Symmetry sectors of the spin-1/2 XXZ model on a square pyramid

The bonds ⟨ij⟩ are 1–2, 1–4, 1–5, 2–3, 2–5, 3–4, 3–5, 4–5. H = Σ J [SᵢˣSⱼˣ + SᵢʸSⱼʸ + Δ SᵢᶻSⱼᶻ], in the sector whose total Sᶻ is N below its maximum. Enclose the lowest eigenvalue E₀, and find its symmetry, for
  (a) N = 2; J = 4; Δ = 3
  (b) N = 2; J = 4; Δ = 4
  (c) N = 2; J = 4; Δ = 2
  (d) N = 2; J = 4; Δ = 0

Bounds are rounded outwards (lower ones down, upper ones up), and the distance from E₀ to the levels of any other sector is rounded down.

(a) Split the 10 states by their signs under the site swap (1 2)(3 4) and the site swap (1 3)(2 4). In a sector, the amplitudes of a few configurations fix the rest, and each row below gives Hψ at one of them.

Sector (+ +), on ↓↓↑↑↑, ↓↑↓↑↑, ↓↑↑↓↑, ↓↑↑↑↓: [[0, 4, 0, 4], [4, −12, 4, 4], [0, 4, 0, 4], [2, 2, 2, −2]]. Its characteristic polynomial is x⁴ + 14x³ − 32x² − 384x = x(x³ + 14x² − 32x − 384). At x = −14.37 − u, x³ + 14x² − 32x − 384 is −(u³ + 29.11u² + 185.1307u + 0.563…), which has no zero for u ≥ 0, and at x = −14.36 it has the other sign, about 1.28. The factor x vanishes at 0. So the lowest root lies between −14.37 and −14.36.

Sector (+ −), on ↓↓↑↑↑, ↓↑↑↑↓: [[0, 4], [2, −6]]. Each diagonal entry, less the sizes of the rest of its row, gives the start of a Gershgorin disc: −4, −8. So no level is below −8.

Sector (− +), on ↓↑↓↑↑, ↓↑↑↑↓: [[−12, 4], [2, −10]]. Its polynomial is x² + 22x + 112 = (x + 8)(x + 14). The lowest root is −14.

Sector (− −), on ↓↑↑↓↑, ↓↑↑↑↓: [[0, 4], [2, −6]]. Gershgorin's discs start at −4, −8. So no level is below −8.

So −14.37 ≤ E₀ ≤ −14.36, in sector (+ +). Every level of the other sectors is at least 0.36 higher.

(b) Split the 10 states by their signs under the site swap (1 2)(3 4) and the site swap (1 3)(2 4).

Sector (+ +), on ↓↓↑↑↑, ↓↑↓↑↑, ↓↑↑↓↑, ↓↑↑↑↓: [[0, 4, 0, 4], [4, −16, 4, 4], [0, 4, 0, 4], [2, 2, 2, −4]]. Its polynomial is x⁴ + 20x³ + 8x² − 512x = x(x³ + 20x² + 8x − 512). At x = −17.97 − u, x³ + 20x² + 8x − 512 is −(u³ + 33.91u² + 257.9627u + 0.230…), and at x = −17.96 it is about 2.35. The factor x vanishes at 0. So the lowest root lies between −17.97 and −17.96.

Sector (+ −), on ↓↓↑↑↑, ↓↑↑↑↓: [[0, 4], [2, −8]]. Gershgorin's discs start at −4, −10. So no level is below −10.

Sector (− +), on ↓↑↓↑↑, ↓↑↑↑↓: [[−16, 4], [2, −12]]. Its polynomial is x² + 28x + 184. The lowest root is −14 − 2√3 ≈ −17.4641.

Sector (− −), on ↓↑↑↓↑, ↓↑↑↑↓: [[0, 4], [2, −8]]. Gershgorin's discs start at −4, −10. So no level is below −10.

So −17.97 ≤ E₀ ≤ −17.96, in sector (+ +). Every level of the other sectors is at least 0.49 higher.

(c) Split the 10 states by their signs under the site swap (1 2)(3 4) and the site swap (1 3)(2 4).

Sector (+ +), on ↓↓↑↑↑, ↓↑↓↑↑, ↓↑↑↓↑, ↓↑↑↑↓: [[0, 4, 0, 4], [4, −8, 4, 4], [0, 4, 0, 4], [2, 2, 2, 0]]. Its polynomial is x⁴ + 8x³ − 56x² − 256x = x(x³ + 8x² − 56x − 256). At x = −10.98 − u, x³ + 8x² − 56x − 256 is −(u³ + 24.94u² + 130.0012u + 0.389…), and at x = −10.97 it is about 0.91. The factor x vanishes at 0. So the lowest root lies between −10.98 and −10.97.

Sector (+ −), on ↓↓↑↑↑, ↓↑↑↑↓: [[0, 4], [2, −4]]. Gershgorin's discs start at −4, −6. So no level is below −6.

Sector (− +), on ↓↑↓↑↑, ↓↑↑↑↓: [[−8, 4], [2, −8]]. Its polynomial is x² + 16x + 56. The lowest root is −8 − 2√2 ≈ −10.8284.

Sector (− −), on ↓↑↑↓↑, ↓↑↑↑↓: [[0, 4], [2, −4]]. Gershgorin's discs start at −4, −6. So no level is below −6.

So −10.98 ≤ E₀ ≤ −10.97, in sector (+ +). Every level of the other sectors is at least 0.14 higher.

(d) Split the 10 states by their signs under the site swap (1 2)(3 4) and the site swap (1 3)(2 4).

Sector (+ +), on ↓↓↑↑↑, ↓↑↓↑↑, ↓↑↑↓↑, ↓↑↑↑↓: [[0, 4, 0, 4], [4, 0, 4, 4], [0, 4, 0, 4], [2, 2, 2, 4]]. Its polynomial is x⁴ − 4x³ − 56x² = x²(x² − 4x − 56). The lowest root is 2 − 2√15 ≈ −5.7460.

Sector (+ −), on ↓↓↑↑↑, ↓↑↑↑↓: [[0, 4], [2, 0]]. Gershgorin's discs start at −4, −2. So no level is below −4.

Sector (− +), on ↓↑↓↑↑, ↓↑↑↑↓: [[0, 4], [2, −4]]. Its polynomial is x² + 4x − 8. The lowest root is −2 − 2√3 ≈ −5.4641.

Sector (− −), on ↓↑↑↓↑, ↓↑↑↑↓: [[0, 4], [2, 0]]. Gershgorin's discs start at −4, −2. So no level is below −4.

So E₀ = 2 − 2√15 ≈ −5.7460, in sector (+ +). Every level of the other sectors is at least 0.28 higher.